Free energy of the Blume–Emery–Griffiths model on the kagome lattice

The infinite kagome lattice has sites A, B and C in each cell (x,y). The bonds are A–B, A–B(−1,0), A–C, A–C(0,−1), B–C, B–C(1,−1) and their translates, where a bare letter means cell 0. Each site has a spin σ = +1, 0 or −1. The Boltzmann weight has a factor (4/3)^(σᵢσⱼ) · (1/2)^(σᵢ²σⱼ²) for each bond and (3/2)^(σᵢ²) for each site. Z sums these weights on a box of N sites with free boundaries. Bound p = lim (ln Z)/N, which is −βf per site.

Bounds are rounded outwards (lower ones down, upper ones up). Gaps and percentages come from the printed numbers.

Give the states +, 0, − independent probabilities (3/13, 7/13, 3/13) on every site. By Gibbs–Bogoliubov, p is at least any state's entropy plus its mean log weight, here 1.0101 + (72/169) ln(1/2) + (6/13) ln(3/2), so p ≥ 0.9019.

Order the sites by y, then x, then letter, and write the weight as a product of one factor W per site, which depends on that site and on a few earlier ones, its shield. Summing over the last site turns its W into a number R(shield), and so on backwards, so each site multiplies Z by between min R and max R. Moving a positive factor from some sites in one W to their translates in another leaves p unchanged, and can make R more even. Each site is numbered 0, and its shield 1, 2, … is the first k of its list.
A: B(−1,0), C(0,−1), C(1,−1), C(−1,0), C(2,−1), C(−2,0), C(3,−1)
B: A, C(1,−1), C(2,−1), C(−1,0), C(3,−1), C(−2,0), C(4,−1)
C: B, A, C(−1,0), C(2,−1), C(−2,0), C(1,−1), C(3,−1)
Shield states are listed up to reversing all spins.

With nothing moved, only the sites that interact with site 0 matter.
A: W = (4/3)^(σ₀σ₁ + σ₀σ₂) · (1/2)^(σ₀²σ₁² + σ₀²σ₂²) · (3/2)^(σ₀²), so R(++) = 2/3 + 1 + 27/128 = 721/384, R(+0) = R(0+) = 2 + 9/16 = 41/16, R(+−) = 2×3/8 + 1 = 7/4, R(00) = 2×3/2 + 1 = 4.
B: W = (4/3)^(σ₀σ₁ + σ₀σ₂) · (1/2)^(σ₀²σ₁² + σ₀²σ₂²) · (3/2)^(σ₀²), so R(++) = 2/3 + 1 + 27/128 = 721/384, R(+0) = R(0+) = 2 + 9/16 = 41/16, R(+−) = 2×3/8 + 1 = 7/4, R(00) = 2×3/2 + 1 = 4.
C: W = (4/3)^(σ₀σ₁ + σ₀σ₂) · (1/2)^(σ₀²σ₁² + σ₀²σ₂²) · (3/2)^(σ₀²), so R(++) = 2/3 + 1 + 27/128 = 721/384, R(+0) = R(0+) = 2 + 9/16 = 41/16, R(+−) = 2×3/8 + 1 = 7/4, R(00) = 2×3/2 + 1 = 4.
Hence 7/4 × 7/4 × 7/4 ≤ e^(3p) ≤ 4 × 4 × 4, and 0.559 ≤ p ≤ 1.387.

At k = 2, move factors from 1 of A to 0 of B; 2 of A to 0 of C; 1 of B to 0 of A; 2 of B to 0 of C; 2 of C to 0 of A; 1 of C to 0 of B and 1,2 of A to 0,2 of B.
A: W = (4/3)^(−2σ₀² + σ₀σ₁ + σ₀σ₂) · (1/2)^(σ₀²σ₁² + σ₀²σ₂²) · (3/2)^(σ₀² + σ₁² + σ₂²) · (5/6)^(σ₁²σ₂²), so R(++) = 0.7031 + 1.8750 + 0.2225 ≈ 2.801, R(+0) = R(0+) = 0.8438 + 1.5000 + 0.4746 ≈ 2.818, R(+−) = 2×0.3955 + 1.8750 = 2.666, R(00) = 2×0.844 + 1 = 2.688.
B: W = (4/3)^(−σ₀² + σ₀σ₁ + σ₀σ₂ + σ₁²) · (1/2)^(σ₀²σ₁² + σ₀²σ₂²) · (11/9)^(σ₂²) · (6/5)^(σ₀²σ₂²), so R(++) = 0.652 + 1.630 + 0.206 = 2.488, R(+0) = 0.667 + 1.333 + 0.375 = 2.375, R(+−) = 2×0.3667 + 1.6296 = 2.363, R(0+) = 0.733 + 1.222 + 0.413 = 2.368, R(00) = 2×0.750 + 1 = 2.500.
C: W = (4/3)^(σ₀σ₁ + σ₀σ₂ + σ₁² + σ₂²) · (1/2)^(σ₀²σ₁² + σ₀²σ₂²) · (9/11)^(σ₀²), so R(++) = 64/99 + 16/9 + 9/44 = 347/132, R(+0) = R(0+) = 8/11 + 4/3 + 9/22 = 163/66, R(+−) = 2×4/11 + 16/9 = 248/99, R(00) = 2×9/11 + 1 = 29/11.
Hence, rounding outwards, 2.666 × 2.362 × 163/66 ≤ e^(3p) ≤ 2.819 × 2.500 × 29/11, and 0.914 ≤ p ≤ 0.975.

Next, arbitrary moved factors are optimized for each side separately, the lower one by a local search. The upper bound is then the Markov entropy decomposition, which replaces the entropy per site by that of a site given its shield. Gaps are relative to Δ = p − 0.7528, the gain over uniformly random states, which is 0.191 at the midpoint of the best bounds.
k | shield states | p ≥ | p ≤ | gap/Δ | time
2 | 15 | 0.938 | 0.955 | 8.9% | 0.1 s
3 | 42 | 0.94357 | 0.94417 | 0.31% | 0.2 s
4 | 123 | 0.94369 | 0.94403 | 0.18% | 0.2 s
5 | 366 | 0.943800 | 0.943849 | 0.026% | 0.5 s
6 | 1,095 | 0.9438260 | 0.9438327 | 0.0035% | 3 s
7 | 3,282 | 0.94382849 | 0.94382928 | 0.00041% | 29 s

Adding C(1,−1) for A, C(2,−1) for B and C(−1,0) for C at k = 3 divides the gap by 28, while adding C(−1,0) for A, C(−1,0) for B and C(2,−1) for C at k = 4 removes 43% of it. The Bethe approximation, 0.9458, lies 1.0% of Δ above the best upper bound. At k = 5, the upper bound is 1.387 with nothing moved, 0.9829 with one-site factors, 0.944005 with pairs, 0.943850 with triples and 0.943849 with four-site factors, as with all factors.

The local distribution that attains the k = 7 upper bound has, uncertified, ⟨σᵢσⱼ⟩ = 0.057, ⟨σᵢ²σⱼ²⟩ = 0.189 and ⟨σᵢ²⟩ = 0.472, against 0, 0.213 and 0.462 in the product state. With the weight (3/2)^(σᵢ²) changed to w^(σᵢ²), w = 250/167 gives p ≤ 0.94288730 and w = 1503/1000 gives p ≤ 0.94477183. As p is convex in ln w, with slope ⟨σᵢ²⟩, chords to p ≥ 0.94382849 prove 0.4710 ≤ ⟨σᵢ²⟩ ≤ 0.4722, averaged over sites.